Necessary and sufficient conditions for the well e^(−r) (1 + e^(−r))² to bind

In the continuum in three dimensions, H = −∇² − g v(r) (ħ = 1, mass ½), with v(r) = e^(−r) (1 + e^(−r))². For angular momenta ℓ = 0, 1, 2, 3, 4, 5 and 8, bound the coupling at which the first bound state appears.

Bounds and their coefficients are rounded outwards (lower bounds down, sufficient couplings up). The table of lower bounds and the errors come from the printed numbers.

With t = ln r and λ = ℓ + ½, a sector binds exactly when some w(t), which stands for √r times the radial function, has ∫(w′² + λ²w²) dt < g∫q w² dt, where q = r²v. Hölder's inequality and the sharp Sobolev inequality on the line then require g^p I(p) ≥ C(2λ)^(2p−1), with I(p) = ∫q^p dt and C = p^p Γ(p)²/((p − 1)^(p−1) Γ(2p)) (Glaser–Martin–Grosse–Thirring). p = 1 is Bargmann's condition.

I(1) = ∫ [r e^(−r) + 2r e^(−2r) + r e^(−3r)] dr = 1 + 1/2 + 1/9 = 29/18 ≈ 1.61111, so g ≥ 36λ/29
I(5/4) = ∫ r^(3/2) (1 + e^(−r))^(5/2) e^(−5r/4) dr ≈ 1.33996, so g ≥ 2.0402λ^(6/5)
I(3/2) = ∫ r²(1 + e^(−r))³e^(−3r/2) dr = 35584256/31255875 ≈ 1.13848, so g ≥ 2.3422λ^(4/3)
I(2) = ∫ [r³e^(−2r) + 4r³e^(−3r) + 6r³e^(−4r) + 4r³e^(−5r) + r³e^(−6r)] dr = 3/8 + 8/27 + 9/64 + 24/625 + 1/216 = 923347/1080000 ≈ 0.854951, so g ≥ 2.4976λ^(3/2)
I(3) = ∫ [r⁵e^(−3r) + 6r⁵e^(−4r) + 15r⁵e^(−5r) + 20r⁵e^(−6r) + 15r⁵e^(−7r) + 6r⁵e^(−8r) + r⁵e^(−9r)] dr = 40/243 + 45/256 + 72/625 + 25/486 + 1800/117649 + 45/16384 + 40/177147 ≈ 0.525303, so g ≥ 2.3931λ^(5/3)
I(4) = ∫ [r⁷e^(−4r) + 8r⁷e^(−5r) + 28r⁷e^(−6r) + 56r⁷e^(−7r) + 70r⁷e^(−8r) + 56r⁷e^(−9r) + 28r⁷e^(−10r) + 8r⁷e^(−11r) + r⁷e^(−12r)] dr ≈ 0.342298, so g ≥ 2.2433λ^(7/4)
I(6) ≈ 0.158127, so g ≥ 2.0289λ^(11/6)
p → ∞ is Hardy's bound. q peaks at r ≈ 1.45, where dq/dr = −r(r − 2)e^(−r) − 4r(r − 1)e^(−2r) − r(3r − 2)e^(−3r) vanishes, and q ≤ 0.7517 gives g ≥ 1.3303λ².

The resulting lower bounds on g are:
ℓ | p = 1 | 5/4 | 3/2 | 2 | 3 | 4 | 6 | ∞
0 | 0.620 | 0.888 | 0.9295 | 0.883 | 0.753 | 0.666 | 0.569 | 0.332
1 | 1.86 | 3.31 | 4.02 | 4.58 | 4.703 | 4.56 | 4.26 | 2.99
2 | 3.10 | 6.12 | 7.94 | 9.87 | 11.02 | 11.150 | 10.88 | 8.31
3 | 4.34 | 9.17 | 12.4 | 16.3 | 19.30 | 20.09 | 20.170 | 16.2
4 | 5.58 | 12.4 | 17.4 | 23.8 | 29.3 | 31.18 | 31.975 | 26.9
5 | 6.82 | 15.7 | 22.7 | 32.2 | 41.0 | 44.3 | 46.19 | 40.2
8 | 10.5 | 26.6 | 40.6 | 61.8 | 84.7 | 94.9 | 102.6 | 96.1

As v never rises, the s wave also needs √g ∫√v dr ≥ π/2 (Calogero–Cohn), and ∫√v dr = 8/3 ≈ 2.66667 gives g ≥ 0.346. Martin's s-wave condition is g² ∫v dr ∫r²v dr ≥ 1. Here ∫v dr = 1 + 1 + 1/3 = 7/3 ≈ 2.33333 and ∫r²v dr = 2 + 1/2 + 2/27 = 139/54 ≈ 2.57407, so g ≥ 0.408.

Any trial w gives a sufficient coupling, the left side's integral over the right's. Calogero's has a kink at r = R, and the Sobolev optimizers are smooth.
ℓ = 0: √min(r/R, R/r) with R = 1.3 gives 1/0.90722, or 1.103. √sech(ln(r/1.3)) gives (3π/8)/1.26061, or 0.93455.
ℓ = 1: min(r/R, R/r)^(3/2) with R = 1.4 gives 3/0.44544, or 6.74. sech²(3 ln(r/1.3)/4) gives (24/5)/1.00948, or 4.755.
ℓ = 2: min(r/R, R/r)^(5/2) with R = 1.4 gives 5/0.28627, or 17.5. sech³(5 ln(r/1.4)/6) gives (64/7)/0.817865, or 11.179.
ℓ = 3: min(r/R, R/r)^(7/2) with R = 1.4 gives 7/0.20914, or 33.5. sech⁵(7 ln(r/1.4)/10) gives (512/33)/0.763146, or 20.331.
ℓ = 4: min(r/R, R/r)^(9/2) with R = 1.4 gives 9/0.16428, or 54.8. sech⁵(9 ln(r/1.4)/10) gives (1536/77)/0.623330, or 32.0024.
ℓ = 5: min(r/R, R/r)^(11/2) with R = 1.4 gives 11/0.13510, or 81.5. sech⁸(11 ln(r/1.4)/16) gives (32768/1105)/0.637401, or 46.53.
ℓ = 8: min(r/R, R/r)^(17/2) with R = 1.4 gives 17/0.087962, or 194. sech⁸(17 ln(r/1.4)/16) gives (32768/715)/0.433186, or 105.80.

A validated node count gives the true thresholds, and relative errors are measured from the middle of its interval. The table has them for the better upper bound and for the best finite p above. Its last columns share out the latter's loss, unless that is negligible, between the two inequalities, in the true state (uncertified).
ℓ | between | upper bound's error | p | its error | Hölder's share | Sobolev's
0 | 0.933621 and 0.933622 | 0.099% | 3/2 | 0.44% | 85% | 15%
1 | 4.7347 and 4.7348 | 0.43% | 3 | 0.67% | 65% | 35%
2 | 11.1677 and 11.1678 | 0.10% | 4 | 0.16% | 70% | 30%
3 | 20.2522 and 20.2523 | 0.39% | 6 | 0.41% | 55% | 45%
4 | 31.99362 and 31.99363 | 0.027% | 6 | 0.058% | 68% | 32%
5 | 46.393 and 46.394 | 0.29% | 6 | 0.44% | 54% | 46%
8 | 105.554 and 105.555 | 0.23% | 6 | 2.8% | 52% | 48%